A quantum dot of twelve unit cubes in three layers

Layer 1:
· · A ·
· · B ·
· C · ·
· · · ·

Layer 2:
· · · ·
· D E F
G H I J
K · · ·

Layer 3:
· · · ·
· L · ·
· · · ·
· · · ·

Layers are stacked along z, with x to the right and y up the page. Bound the lowest eigenvalue λ of the continuum −∇² in the union of A to L, with ψ = 0 on its surface. Which shared faces matter most to the lower bound?

Bounds are rounded outwards (lower ones down, upper ones up). Gaps and losses come from the printed bounds.

Enlarging the dot lowers λ, so the enclosing 4×4×3 box gives λ ≥ π²(1/16 + 1/16 + 1/9) ≥ 2.330. The ball of the same volume 12, with a radius just under 1.4203, lies lower too (Faber–Krahn), so λ ≥ π²/1.4203² ≥ 4.892. Along a wall-to-wall chord of length ℓ, the kinetic energy is at least π²/ℓ² per unit probability. Summed over the axis-parallel chords through a point, 1/ℓ² is 1/16 + 1/4 + 1/4 = 9/16 in H; 1/9 + 1/4 + 1/4 = 11/18 in D and E; 1/16 + 1/4 + 1 = 21/16 in G, I and J; 1/9 + 1/4 + 1 = 49/36 in F; 1/4 + 1/4 + 1 = 3/2 in B; 1/4 + 1 + 1 = 9/4 in A, C, K and L. So λ ≥ 9π²/16 ≥ 5.551.

A plane section, which costs at least its own lowest level (certified separately), can replace two of the chords. Each cube then pays for its section and for the chord normal to it.

normal | sections and their lower bounds | a cheapest cube | λ ≥
x | ABEI, CDHL 8.58; FJ, GK 12.33 | H: 8.58 + π²/16 | 9.19
y | BDEFL 7.68; CGHIJ 8.03; A, K 19.73 | B: 7.68 + π²/4 | 10.14
z | DEFGHIJK 3.49; AB 12.33; C, L 19.73 | D: 3.49 + π²/4 | 5.95

The inscribed 3×2×1 box DEFHIJ gives λ ≤ 49π²/36 ≤ 13.44. A better trial state mixes the normalized ground states of four boxes, each extended by zero: u₁ on DEFHIJ (3×2×1, level 13.44), u₂ on BE (1×1×2, level 22.21), u₃ on CH (1×1×2, level 22.21) and u₄ on DL (1×1×2, level 22.21). Where they overlap, (∫uᵢuⱼ, ∫∇uᵢ·∇uⱼ) is (0.258, 1.56) for u₁u₂; (0.129, 0.779) for u₁u₃ and u₁u₄. These are rounded to the safe side, and ψ = 10u₁ + 2u₂ + u₃ + u₄ has ∫ψ² ≥ 121.48 and ∫|∇ψ|² ≤ 1570.82, so λ ≤ 12.94.

Hersch's method gives each shared face its own number p, and adds p∫ψ² over that face to the energy on one side and −p∫ψ² on the other, which changes nothing in total. Each cube then separates into intervals with these Robin coefficients at their ends (∞ at walls), and λ is at least the lowest cube's level. The table gives each interval's two coefficients and its ground state, with rounded constants and coordinates measured within the cube, and adds up the exact levels, each rounded down.

cube | x ends: ground state | y | z | level ≥
A | (∞, ∞): sin(πx) | (−3, ∞): sinh(2.98(1−y)) | (∞, ∞): sin(πz) | 9.86 − 8.91 + 9.86 = 10.81
B | (∞, ∞): sin(πx) | (∞, 3): sin(2.46y) | (∞, −2.3): sinh(2.25z) | 9.86 + 6.03 − 5.06 = 10.83
C | (∞, ∞): sin(πx) | (∞, ∞): sin(πy) | (∞, −3): sinh(2.98z) | 9.86 + 9.86 − 8.91 = 10.81
D | (∞, −0.1): sin(1.50x) | (−0.1, ∞): sin(1.50(1−y)) | (∞, 3): sin(2.46z) | 2.26 + 2.26 + 6.03 = 10.55
E | (0.1, 1.7): sin(1.09(1−x) + 0.57) | (0.8, ∞): sin(1.96(1−y)) | (2.3, ∞): sin(2.35(1−z)) | 1.19 + 3.83 + 5.50 = 10.52
F | (−1.7, ∞): sinh(1.55(1−x)) | (0.5, ∞): sin(1.84(1−y)) | (∞, ∞): sin(πz) | −2.42 + 3.37 + 9.86 = 10.81
G | (∞, −2.3): sinh(2.25x) | (3, ∞): sin(2.46(1−y)) | (∞, ∞): sin(πz) | −5.06 + 6.03 + 9.86 = 10.83
H | (2.3, 0.5): sin(1.38x + 0.54) | (∞, 0.1): sin(1.63y) | (3, ∞): sin(2.46(1−z)) | 1.90 + 2.66 + 6.03 = 10.59
I | (−0.5, 1.2): sin(0.285(1−x) + 0.23) | (∞, −0.8): sin(0.759y) | (∞, ∞): sin(πz) | 0.08 + 0.57 + 9.86 = 10.51
J | (−1.2, ∞): sinh(0.790(1−x)) | (∞, −0.5): sin(1.17y) | (∞, ∞): sin(πz) | −0.63 + 1.35 + 9.86 = 10.58
K | (∞, ∞): sin(πx) | (∞, −3): sinh(2.98y) | (∞, ∞): sin(πz) | 9.86 − 8.91 + 9.86 = 10.81
L | (∞, ∞): sin(πx) | (∞, ∞): sin(πy) | (−3, ∞): sinh(2.98(1−z)) | 9.86 + 9.86 − 8.91 = 10.81

Hence λ ≥ 10.51, set by I, which beats the planes' 10.14. Subdividing tightens this. Each row below uses the optimal p on its grid for the lower bound, and Rayleigh–Ritz with piecewise triquadratic functions for the upper one. Graded parts grow as 1:3:5 from both ends.

parts per side | numbers p | functions | lower | upper | gap/upper | time
1 | 13 | 27 | 10.59 | 12.37 | 14% | 8 ms
2 equal | 196 | 447 | 11.12 | 12.13 | 8.3% | 30 ms
4 equal | 1936 | 4767 | 11.54 | 12.01 | 3.9% | 0.3 s
4 graded | 1936 | 4767 | 11.67 | 11.98 | 2.6% | 0.3 s
6 graded | 6948 | 17567 | 11.80 | 11.96 | 1.3% | 3.0 s

The undivided cubes give 10.59 with optimal p. Here one face at a time is held at p = 0, a plain Neumann cut, and the others are re-optimized.

face | size of its best p | λ ≥ | loss
B–E | 2.35 | 9.38 | 1.21
C–H | 3.04 | 9.44 | 1.15
D–L | 3.04 | 9.65 | 0.94
G–H | 2.35 | 10.18 | 0.41
E–I | 0.82 | 10.20 | 0.39
E–F | 1.75 | 10.24 | 0.35
A–B | 3.04 | 10.35 | 0.24
I–J | 1.21 | 10.50 | 0.09
G–K | 3.04 | 10.52 | 0.07
H–I | 0.42 | 10.53 | 0.06
D–H | 0.12 | 10.58 | 0.01
F–J | 0.49 | 10.58 | 0.01
D–E | 0.07 | 10.59 | <0.01

The largest p, 3.04 at A–B (tied with three others), isn't the most needed: its two cubes hold 2.4% of the best trial state, and those of B–E hold 35%.